Lower bounds from spin-reflection positivity for a C₁₂H₁₂ hydrocarbon with one octagon in the Pariser–Parr–Pople model

The molecule is C₁₂H₁₂, with the SMILES C=CC1=CC=C(C=C)C=CC=C1. Its 12 carbons, numbered in that order, have one π orbital each, and the 12 bonds are 1–2–…–8, 9–10–11–12, 3–12 and 6–9. The Hamiltonian is H = −Σ tᵢⱼhᵢⱼ + U Σ nᵢ↑nᵢ↓ + Σ Vᵢⱼ(nᵢ − 1)(nⱼ − 1), where hᵢⱼ = Σσ (c†ᵢσ cⱼσ + h.c.) hops along a bond. The hopping tᵢⱼ is 2.6 eV on 1–2 and 7–8, 2.2 eV on 2–3 and 6–7, and 2.4 eV on the other bonds, with U = 11.13 eV. The geometry is idealized as flat, with bonds of 1.4 Å, regular rings, radial bonds from the rings and 120° angles in the chains; 1–2–3–4 and 5–6–7–8 are trans. The last sum has each pair of atoms once. At r Å apart, Vᵢⱼ is the Mataga–Nishimoto form U/(1 + Ur/14.4) rounded to 0.01 eV, which at the shortest distances gives 5.35 eV at 1.40 Å, 3.98 eV at 2.328 Å and 3.87 eV at 2.425 Å.

E(M) is the lowest energy of this finite lattice model with 12 π electrons and Sᶻ = M, that is, with total spin at least M. We certify these energies and the spin gap.

Bounds are rounded outwards (lower ones down, upper ones up), unless marked ≈. Differences and percentages come from the printed numbers, and errors marked < are rounded up.

Atoms 1, 3, 5, 7, 9 and 11 form one sublattice, against six in the other, and we start from half the difference, M = 0. Exchange particles and holes for the down spins, with a sign on one sublattice. A state becomes a 924×924 matrix W, indexed by the occupations a of six up electrons and b of six down holes. H acts as L(W) = TW + WT + D∘W, where T is the spinless hopping, ∘ multiplies entries, and D(a, b) = ½Σᵢⱼ Vᵢⱼ(aᵢ − bᵢ)(aⱼ − bⱼ) with Vᵢᵢ = 11.13 eV. Moving one electron from atom 1 to 2 costs D = 11.13 − 5.35 = 5.78 eV. The matrix V has no eigenvalue below 4.52 eV, so the cross term −a·Vb is minus a Gram matrix.

Replacing a Hermitian W by |W| can't raise that term and changes no other, so some lowest state has W₀ ⪰ 0 (Lieb). If W ≻ 0 and L(W) ⪰ eW, then E(0) tr(W₀W) = tr(W₀L(W)) ≥ e tr(W₀W). This matrix form of Barta's bound needs only 924×924 factorizations for 853,776 amplitudes. The Hückel levels are ±5.178, ±4.303, ±3.569, ±2.539, ±2.183 and 0 (twice) eV. W = 1 has L(W) = 2T, so the lowest six give e ≈ 2×(−17.772) = −35.544 eV. The best determinant found gives −19.41685 eV and a converged Lanczos vector −21.85572 eV. Errors below are measured from the latter, as shares of the correlation energy between the two, 2.43887 eV.

The matrix exp(−βT) is a projected spin-density-wave state, and multiplying its entries by exp(−gD), a Jastrow factor, keeps it positive (β and g are in 1/eV). With tr W² = 1 and δ = 10⁻⁷ added to the diagonal, the largest e and the Rayleigh quotient bracket E(0) (a dash is below −100):

β | g = 0 | g = 0.02 | g = 0.05 | g = 0.07 | g = 0.1
0.15 | [−25.8, −15.8] | [−26.4, −14.8] | [−27.4, −13.3] | [−28.1, −12.3] | [−29.0, −10.7]
0.3 | [−72, −19.9] | [−30.2, −19.9] | [−23.8, −19.2] | [−24.5, −18.5] | [−25.6, −17.1]
0.4 | [–, −20.0] | [−64, −20.6] | [−23.7, −20.6] | [−23.4, −20.3] | [−24.5, −19.3]
0.7 | [–, −18.8] | [–, −20.1] | [−45, −21.28] | [−29.4, −21.56] | [−25.7, −21.29]
1.5 | [–, −17.7] | [–, −19.3] | [−74, −20.86] | [−54, −21.40] | [−42, −21.50]
3 | [–, −17.6] | [–, −19.1] | [–, −20.7] | [−94, −21.33] | [−84, −21.47]

The best lower bound here, at β = 0.4 and g = 0.07, errs by 63%, and the best upper bound, at β = 0.7 and g = 0.07, by 12%. Lanczos vectors grown from W = 1 needn't be positive, so δ is tuned for their lower bounds.

steps | least eigenvalue of W | δ | E(0) ≥ | error | E(0) ≤ | error
4 | −0.03 | 0.1 | −28.09 | 256% | −17.592 | 175%
8 | −0.008 | 0.1 | −24.91 | 125% | −21.363 | 20%
12 | −0.008 | 0.1 | −27.24 | 221% | −21.823 | 1.3%
16 | −3×10⁻⁴ | 0.003 | −24.80 | 121% | −21.8540 | 0.071%
24 | −2×10⁻⁵ | 3×10⁻⁴ | −23.07 | 50% | −21.85570 | 0.00082%
32 | −8×10⁻⁶ | 10⁻⁴ | −21.98 | 5.1% | −21.85572 | <0.0005%

After 90 Lanczos steps, W's eigenvalues begin 0.610, 0.601, 0.161, 0.160 and 0.156. With δ = 10⁻⁹ it proves −21.85573 ≤ E(0) ≤ −21.85572 eV, in 10 s. Other sectors go the same way.

M | size of W | free electrons | E(M) ≥ | E(M) ≤ | E(M) − E(M − 1)
0 | 924 | −35.544 | −21.8558 | −21.8557 | –
1 | 792 | −35.544 | −21.2808 | −21.2807 | [0.5749, 0.5751]
2 | 495 | −31.178 | −18.4778 | −18.4777 | [2.8029, 2.8031]
3 | 220 | −26.100 | −15.4420 | −15.4419 | [3.0357, 3.0359]
4 | 66 | −18.962 | −11.1908 | −11.1907 | [4.2511, 4.2513]
5 | 12 | −10.356 | −5.8071 | −5.8070 | [5.3836, 5.3838]
6 | 1 | 0.000 | 0.0000 | 0.0000 | [5.8070, 5.8071]

So the ground state is a singlet, and the lowest state of higher spin is 0.5749 to 0.5751 eV above it, against 0.000 eV for free electrons.